Electron capture from hydrogen (n = 2) into Na¹⁰⁺ (n = 15)

An electron in ℝ³ has H = −½Δ − 11/r_A − 1/r_B in atomic units, with A and B fixed R apart. In ξ = (r_A+r_B)/R and η = (r_B−r_A)/R, the level 15tπ of NaH¹¹⁺ has axial angular momentum m = 1, no node in ξ and 13 nodes in η, and 16uπ has one more in η (the names are those of the united atom). How close do their energies E come for 50 ≤ R ≤ 80?

Bounds are rounded outwards (lower ones down, upper ones up). Percentages and the tables' bounds on the gap come from the printed numbers.

A's n = 15 parabolic state with n₁ = 0, n₂ = 13 has E ≈ −0.2689 − 1/R − 585/(22R²) − 734.5/R³, and B's n = 2 state with n₂ = 0 has E ≈ −1/8 − 11/R + 66/R³. To order 1/R these uncertified curves meet at 10/(259/1800) = 69.5, and with all their terms at 65.4. Their combinations have 13 + 0 = 13 or 14 nodes in η.

With E = −2p²/R², 2r_Ar_B(H−E) is the sum of X = −∂(ξ²−1)∂ + 1/(ξ²−1) + p²(ξ²−1) − 12Rξ on ξ > 1 and Y = −∂(1−η²)∂ + 1/(1−η²) + p²(1−η²) − 10Rη on |η| < 1. Both levels use X's lowest eigenvalue α, with Y's 14th or 15th β. Those never coincide, so 15tπ and 16uπ can't cross. As α + β grows with p and vanishes at a level, the level is above a trial energy exactly when α + β > 0 there. On Laguerre and Legendre series, X and Y are diagonal plus a sum of squares. Dropping the squares beyond a cut gives exact floors under α and β, and zeroing the coefficients beyond it gives ceilings.
At R = 64.5 and p = 24.808, 15tπ has α ≤ −709.43 and β ≤ 709.42, so α + β ≤ −0.01, and 16uπ has α ≥ −709.44 and β ≥ 709.46, so α + β ≥ 0.02. In Y, 615.4(1−η²) − 645.0η crests at η = −0.52 with the value 784.4, 75.0 above 15tπ's β ≈ 709.4, so the electron has to tunnel from B to A.

At 64.5, cuts at N Laguerre and L Legendre terms give:
N | L | 15tπ | 16uπ | apart by at least | time
3 | 32 | [−0.438, −0.295] | [−0.398, −0.278] | overlap | 20 ms
3 | 35 | [−0.342, −0.295] | [−0.305, −0.290] | overlap | 30 ms
4 | 38 | [−0.2985, −0.2958] | [−0.2960, −0.2951] | overlap | 30 ms
4 | 41 | [−0.295972, −0.295874] | [−0.295901, −0.295818] | overlap | 30 ms
5 | 45 | [−0.2958853, −0.2958846] | [−0.2958359, −0.2958352] | 0.0000487 | 30 ms
6 | 49 | [−0.2958848, −0.2958847] | [−0.2958354, −0.2958353] | 0.0000493 | 30 ms

From 50 to 80 the two trade places. The last column has each one's probability (uncertified) of being on B's side of the crest in Y's potential.
R | 15tπ | 16uπ | gap ≤ | on B
50 | [−0.346, −0.345] | [−0.316, −0.315] | 0.031 | 0.74, 0.08
64.45 | [−0.29601, −0.29600] | [−0.29590, −0.29589] | 0.00012 | 0.94, 0.06
64.48 | [−0.295927, −0.295926] | [−0.295863, −0.295862] | 6.5×10⁻⁵ | 0.82, 0.18
64.5 | [−0.29588473, −0.29588472] | [−0.29583535, −0.29583534] | 4.94×10⁻⁵ | 0.52, 0.48
64.52 | [−0.295857, −0.295856] | [−0.295796, −0.295795] | 6.2×10⁻⁵ | 0.20, 0.80
64.55 | [−0.29583, −0.29582] | [−0.29573, −0.29572] | 0.00011 | 0.06, 0.94
80 | [−0.288, −0.287] | [−0.263, −0.262] | 0.026 | <0.01, >0.99

A table says nothing between its rows, but the product RE falls as R grows, by the virial theorem. So on a stretch [x, y] the gap is at least (y × 16uπ's floor at y − x × 15tπ's ceiling at x)/y. For instance,
on [73.8, 80], (73.8×0.29 − 80×0.263)/80 ≥ 0.00452;
on [70.1, 73.8], (70.1×0.292 − 73.8×0.275)/73.8 ≥ 0.00236;
on [67.9, 70.1], (67.9×0.293 − 70.1×0.283)/70.1 ≥ 0.000804;
on [64.5048, 64.5103], (64.5048×0.295876 − 64.5103×0.295817)/64.5103 ≥ 3.37×10⁻⁵;
on [64.4996, 64.5048], (64.4996×0.295885 − 64.5048×0.295827)/64.5048 ≥ 3.41×10⁻⁵;
on [64.4941, 64.4996], (64.4941×0.295895 − 64.4996×0.295837)/64.4996 ≥ 3.27×10⁻⁵;
on [51.8, 57.3], (51.8×0.338 − 57.3×0.303)/57.3 ≥ 0.00255;
on [50, 51.8], (50×0.345 − 51.8×0.312)/51.8 ≥ 0.0210.
34 stretches prove a gap of at least 3.00×10⁻⁵, 51 stretches (1.9 s) prove 4.50×10⁻⁵, and 89 stretches (3.6 s) prove 4.85×10⁻⁵. So the least gap is in [4.85×10⁻⁵, 4.94×10⁻⁵], which fixes it to 1.9%; its top end is 0.040% of hydrogen's n = 2 binding energy.

The slopes of the two series differ by 10/R² − 53.2/R³ − 2402/R⁴ = 0.00207 at R = 64.5. With that, Landau–Zener theory (no bound) gives even odds of capture in one passage at the radial speed π(4.94×10⁻⁵)²/(2 ln 2 × 0.00207) = 2.7×10⁻⁶.